Stability against breakup of an exciton on a neutral double donor with hole mass 1 and electron mass 1.5

Five point charges move in continuous three-dimensional space, with H = Σ pᵢ²/2mᵢ + Σᵢ<ⱼ qᵢqⱼ/rᵢⱼ and ħ = 1. Particles 1 to 5 have charges +2, −1, −1, −1, +1 and masses ∞, 1.5, 1.5, 1.5, 1. E is the bottom of the spectrum. No exclusion principle is imposed, as if identical particles were bosons or all had different internal states. Labels such as 12 name groups of particles. Is there a bound state, and by how much?

All bounds are rounded outwards (lower ones down, upper ones up), with T and the required −V rounded up. Percentages come from the printed numbers and, except the first trial function's, are rounded down.

By the HVZ theorem the continuum starts at the lowest breakup into two fragments. A trial energy proves binding only against lower bounds on those. A fragment with no attraction counts as 0, and a pair with attraction −g/r and ν = 1/mᵢ + 1/mⱼ has −g²/(2ν). Triples are bounded below by a verified local energy (Barta) or by their pairs, and quadruples by a splitting into triples. Upper bounds come from Gaussians or from their own breakups. Rounded outwards:
12, 13, 14: g = 2, ν = 2/3, energy −3
25, 35, 45: g = 1, ν = 5/3, energy −0.3
123, 124, 134: [−4.3657, −4.3555], at least 45% below its pair 12
125, 135, 145: [−3.0050, −3.0000], not shown to be below its pair 12
235, 245, 345: [−0.3175, −0.3158], at least 5.2% below its pair 25
1234: [−4.7666, −4.5767]
1235, 1245, 1345: [−4.3929, −4.3555]
2345: [−0.4532, −0.3158]

The breakups, up to symmetry, are:
fragments | their charges | energy
123 + 45 | 0, 0 | [−4.6657, −4.6555]
1234 + 5 | −1, +1 | [−4.7666, −4.5767]
1235 + 4 | +1, −1 | [−4.3929, −4.3555]
235 + 14 | −1, +1 | [−3.3175, −3.3158]
125 + 34 | +2, −2 | [−3.0050, −3.0000]
2345 + 1 | −2, +2 | [−0.4532, −0.3158]
234 + 15 | −3, +3 | 0
The threshold is in [−4.7666, −4.6555]. If the lowest breakup has oppositely charged fragments, their 1/r tail binds them. So it's enough to get below the breakups whose fragments aren't oppositely charged, which lie at or above −4.6657 (123 + 45).

A first trial function is exp(−Σ aᵢⱼrᵢⱼ²), with a₁₂ = a₁₃ = a₁₄ = 1.1, a₂₅ = a₃₅ = a₄₅ = 0.035 and the rest zero. Its kinetic energy is (3/2)Σaν ≈ (3/2)(3 × 1.1 × 2/3 + 3 × 0.035 × 5/3) ≈ 3.56. Each ⟨1/r⟩ is √(8/(πΩ)), where Ω is the pair's resistance in a network of conductances aᵢⱼ: Ω₁₂ = Ω₁₃ = Ω₁₄ = 0.8904, Ω₁₅ = 9.827, Ω₂₃ = Ω₂₄ = Ω₃₄ = 1.762, Ω₂₅ = Ω₃₅ = Ω₄₅ = 10.11. The potential energy is −6 × 1.691 + 2 × 0.5090 + 3 × 1.202 − 3 × 0.5019 ≈ −7.03. The total, about −3.47, is 27% short of −4.7666.

Sums of such Gaussians, symmetrized and with every aᵢⱼ locally optimized as a random search adds terms, under a growing cap on their widths, give in ball arithmetic the upper bounds U. Margins are relative, and rounded down.
Gaussians | U | margin below −4.7666 | below −4.6555 (no proof) | seconds
1 | −4.34 | −8.95% | −6.78% | 0.03
4 | −4.80 | 0.700% | 3.10% | 0.2
12 | −4.88 | 2.37% | 4.82% | 0.8
35 | −4.9074 | 2.95% | 5.41% | 2.7
100 | −4.9113 | 3.03% | 5.49% | 9.1
300 | −4.9118 | 3.04% | 5.50% | 50

U first passes −4.7666 with four Gaussians. The system is bound, by at least 0.145. A separate splitting of H into triples gives E ≥ −5.604, so the binding energy is at most 0.949.

In the last trial state (⟨1/r⟩ is rounded so as to raise the energy, and ⟨r⟩ is uncertified):
pairs | qᵢqⱼ | ⟨1/r⟩ | ⟨r⟩ | ⟨r⟩ of the pair alone
12, 13, 14 | −2 | 2.0835 | 0.829 | 0.500
15 | +2 | 0.55630 | 2.35 | –
23, 24, 34 | +1 | 1.0919 | 1.29 | –
25, 35, 45 | −1 | 0.57018 | 2.42 | 2.50
Its potential energy is thus V ≤ −9.8232, and its kinetic energy is found to be T ≤ 2.3496/m₂ + 2.3496/m₃ + 2.3496/m₄ + 0.21282/m₅. For other masses the same state, best dilated, gives E ≤ −V²/(4T). That proves binding if it's below each breakup whose fragments don't have opposite charges, since a 1/r tail binds any that do. For a fragment of three or more, lighter particles keep the lower bound, and ones f times as heavy at worst multiply it by f. For example:
change | T | E ≤ | those breakups ≥ | verdict
m₂ × 0.5 | 6.4785 | −3.723 | −4.666 (123 + 45) | undecided
m₂ × 0.9 | 5.0861 | −4.743 | −4.666 (123 + 45) | bound
m₂ × 1.1 | 4.7697 | −5.057 | −5.103 (123 + 45) | undecided
m₂ × 2 | 4.1289 | −5.842 | −9.032 (123 + 45) | undecided
m₅ × 0.5 | 5.1249 | −4.707 | −4.554 (123 + 45) | bound
m₅ × 0.9 | 4.9357 | −4.887 | −4.647 (123 + 45) | bound
m₅ × 1.1 | 4.8927 | −4.930 | −4.684 (123 + 45) | bound
m₅ × 2 | 4.8057 | −5.019 | −4.795 (123 + 45) | bound
m₂, m₃ and m₄ × 0.5 | 9.6113 | −2.509 | −4.580 (123 + 45) | undecided
m₂, m₃ and m₄ × 0.9 | 5.4342 | −4.439 | −4.653 (123 + 45) | undecided
m₂, m₃ and m₄ × 1.1 | 4.4849 | −5.378 | −5.114 (123 + 45) | bound
m₂, m₃ and m₄ × 2 | 2.5625 | −9.414 | −9.107 (123 + 45) | bound
At the original masses it's enough that −V ≥ 9.6777 > √(4 × 4.9121 × 4.7666). The repulsions add up to at most 4.389 and can only raise thresholds, so they could all be 3.3% stronger.